Sturmian bounds for Be₂LiH₅¹⁵⁺ as a piece of the simple cubic lattice

Nuclei 1–8, of charges 1, 1, 4, 3, 1, 1, 4, 1, are fixed at (0,0,1), (0,1,0), (0,1,1), (0,2,0), (1,1,1), (1,2,0), (1,2,1) and (2,2,1), in units of 0.5. An electron in ℝ³, at distances r₁, …, r₈ from them, has H = −½Δ − 1/r₁ − 1/r₂ − 4/r₃ − 3/r₄ − 1/r₅ − 1/r₆ − 4/r₇ − 1/r₈ in atomic units. We enclose its ground energy E.

Bounds are rounded outwards (lower ones down, upper ones up), and the ratios Mv/v up for E's lower bound and down for its upper one. Gaps and percentages of −E come from the printed bounds.

The point group Cs makes the sites within {1,8}, {2,6} and {3,7} equivalent. The table gives the distances Rᵢⱼ, the potential of the other charges Zⱼ, and ⟨H⟩ (rounded up) in each nucleus's own 1s orbital. Distances, overlaps and matrices are shown rounded, but used unrounded.
site | to 1 | to 2 | to 3 | to 4 | to 5 | to 6 | to 7 | to 8 | Σ Zⱼ/Rᵢⱼ | 1s energy
1 | 0 | 0.707 | 0.5 | 1.12 | 0.707 | 1.22 | 1.12 | 1.41 | 18.6 | −11.8
2 | 0.707 | 0 | 0.5 | 0.5 | 0.707 | 0.707 | 0.866 | 1.22 | 23.7 | −13.0
3 | 0.5 | 0.5 | 0 | 0.707 | 0.5 | 0.866 | 0.707 | 1.12 | 17.9 | −25.4
4 | 1.12 | 0.5 | 0.707 | 0 | 0.866 | 0.5 | 0.707 | 1.12 | 18.3 | −21.7
5 | 0.707 | 0.707 | 0.5 | 0.866 | 0 | 0.707 | 0.5 | 0.707 | 25.1 | −13.3
Site 3 gives E ≤ −25.4, and merging all 16 units of charge gives E ≥ −128.

In the inner product of −½Δ + k²/2, k/rᵢ = Σₙ Pᵢₙ/n, where Pᵢₙ projects on the n² Sturmians of shell n about site i (hydrogen orbitals, all with exponent k). So H ≥ −k²/2 exactly when K = Σ ZᵢPᵢₙ/n is at most k (Birman–Schwinger). Past shell N, replacing 1/n by 1/(N+1) raises K and gives a lower bound on E, while replacing it by 0 gives an upper bound. As Σₙ Pᵢₙ = 1, either leaves a finite matrix.

For N = 1, K ≤ 8 + ½Σ ZᵢPᵢ₁, and that sum's nonzero eigenvalues are those of Mᵢⱼ = S(Rᵢⱼ)Zⱼ, with the overlap S(R) = (1+kR)e^(−kR). For a positive v, the top one lies between the least and greatest (Mv)ᵢ/vᵢ (Collatz–Wielandt). At k = 10.2, S(0.5) = 0.037, S(0.707) = 0.0061, S(0.866) = 0.0014 and the rest are under 0.0005. Here are M, with its columns summed over equivalent sites, and a v:
M | 1,8 | 2,6 | 3,7 | 4 | 5 | v | Mv/v
1 | 1.000 | 0.006 | 0.149 | <0.001 | 0.006 | 1 | 1.162
2 | 0.006 | 1.006 | 0.154 | 0.112 | 0.006 | 1 | 1.285
3 | 0.037 | 0.039 | 4.024 | 0.018 | 0.037 | 1 | 4.156
4 | <0.001 | 0.074 | 0.048 | 3 | 0.001 | 1 | 3.125
5 | 0.012 | 0.012 | 0.298 | 0.004 | 1 | 1 | 1.327
So K ≤ 8 + 4.156/2 ≤ 10.2, and E ≥ −52.02.
For the upper bound, K ≥ Σ ZᵢPᵢ₁. At k = 5.1, S(0.5) = 0.277, S(0.707) = 0.125, S(0.866) = 0.065, S(1.12) = 0.022, S(1.22) = 0.014 and S(1.41) = 0.0061. Here are M, with its columns summed over equivalent sites, and a v:
M | 1,8 | 2,6 | 3,7 | 4 | 5 | v | Mv/v
1 | 1.006 | 0.139 | 1.198 | 0.067 | 0.125 | 2 | 5.793
2 | 0.139 | 1.125 | 1.370 | 0.832 | 0.125 | 3 | 5.690
3 | 0.300 | 0.343 | 4.500 | 0.375 | 0.277 | 7 | 5.105
4 | 0.045 | 0.554 | 1.001 | 3 | 0.065 | 4 | 5.254
5 | 0.250 | 0.250 | 2.218 | 0.196 | 1 | 4 | 5.389
So K reaches 5.105 ≥ 5.1, and E ≤ −13.005.

More shells, with k tuned, give these bounds in interval arithmetic. Only functions invariant under Cs are needed, as the ground state is positive.
N | functions | tail 16/(N+1) | lower | upper | gap/(−E) | time
1 | 5 | 8 | −50.2 | −13.2 | 132% | 50 ms
2 | 23 | 16/3 | −33.6 | −19.5 | 50% | 40 ms
3 | 62 | 4 | −29.6 | −24.7 | 17% | 50 ms
4 | 130 | 16/5 | −28.7 | −26.9 | 6.4% | 70 ms
6 | 385 | 16/7 | −28.26 | −27.82 | 1.6% | 0.2 s
8 | 852 | 16/9 | −28.17 | −27.97 | 0.71% | 1.2 s
10 | 1595 | 16/11 | −28.14 | −28.03 | 0.39% | 4.2 s
From N = 6 to 10 the gap falls like N^−2.7. The upper bound passes site 3's −25.4 by N = 4. An uncertified Ritz calculation in 425 Gaussians gives −28.10.

A cut only misprices the weight beyond it. Here, uncertified, are the N = 10 trial state's weights ⟨Pᵢₙ⟩ in percent, the Gaussians' ⟨1/rᵢ⟩ = −∂E/∂Zᵢ, and the same derivative of the N = 2 lower bound.
site | n=1 | 2 | 3 | 4 | 5 | 6 | n>6 | ⟨1/rᵢ⟩ | at N=2
1 | 1.3 | 9.2 | 25.2 | 29.2 | 18.0 | 8.1 | 9.0 | 1.31 | 2.49
2 | 6.3 | 25.7 | 36.4 | 18.5 | 5.7 | 2.6 | 4.8 | 1.81 | 2.57
3 | 32.1 | 27.2 | 22.5 | 11.9 | 2.7 | 1.3 | 2.3 | 2.75 | 4.77
4 | 8.7 | 21.8 | 34.5 | 23.4 | 4.9 | 2.4 | 4.3 | 1.84 | 2.56
5 | 11.7 | 37.6 | 36.3 | 8.9 | 2.0 | 1.2 | 2.3 | 2.17 | 2.76
So ⟨−½Δ⟩ ≈ −28.10 + 2×1.31 + 2×1.81 + 8×2.75 + 3×1.84 + 2.17 ≈ 7.8. Cutting only some sites from 8 shells to 2 drops the lower bound from −28.17 to −29.29 for {3,7} (4.0% of −E), −29.02 for {1,8} (3.0%), −28.92 for {4} (2.7%), −28.61 for {2,6} (1.6%) and −28.28 for {5} (0.39%).

Taking one nucleus away, with the others fixed, releases its repulsion less the rise in E:
removed | N | new E | repulsion lost | net energy released
1 | 7 | [−26.93, −26.68] | [18.61, 18.62] | [17.15, 17.52]
2 | 7 | [−26.48, −26.19] | [23.67, 23.68] | [21.72, 22.13]
3 | 7 | [−20.80, −20.54] | [71.79, 71.80] | [64.19, 64.57]
4 | 9 | [−23.26, −23.12] | [54.77, 54.78] | [49.75, 50.01]
5 | 9 | [−26.06, −25.92] | [25.12, 25.13] | [22.90, 23.16]
Losing nucleus 3 provably releases most among these.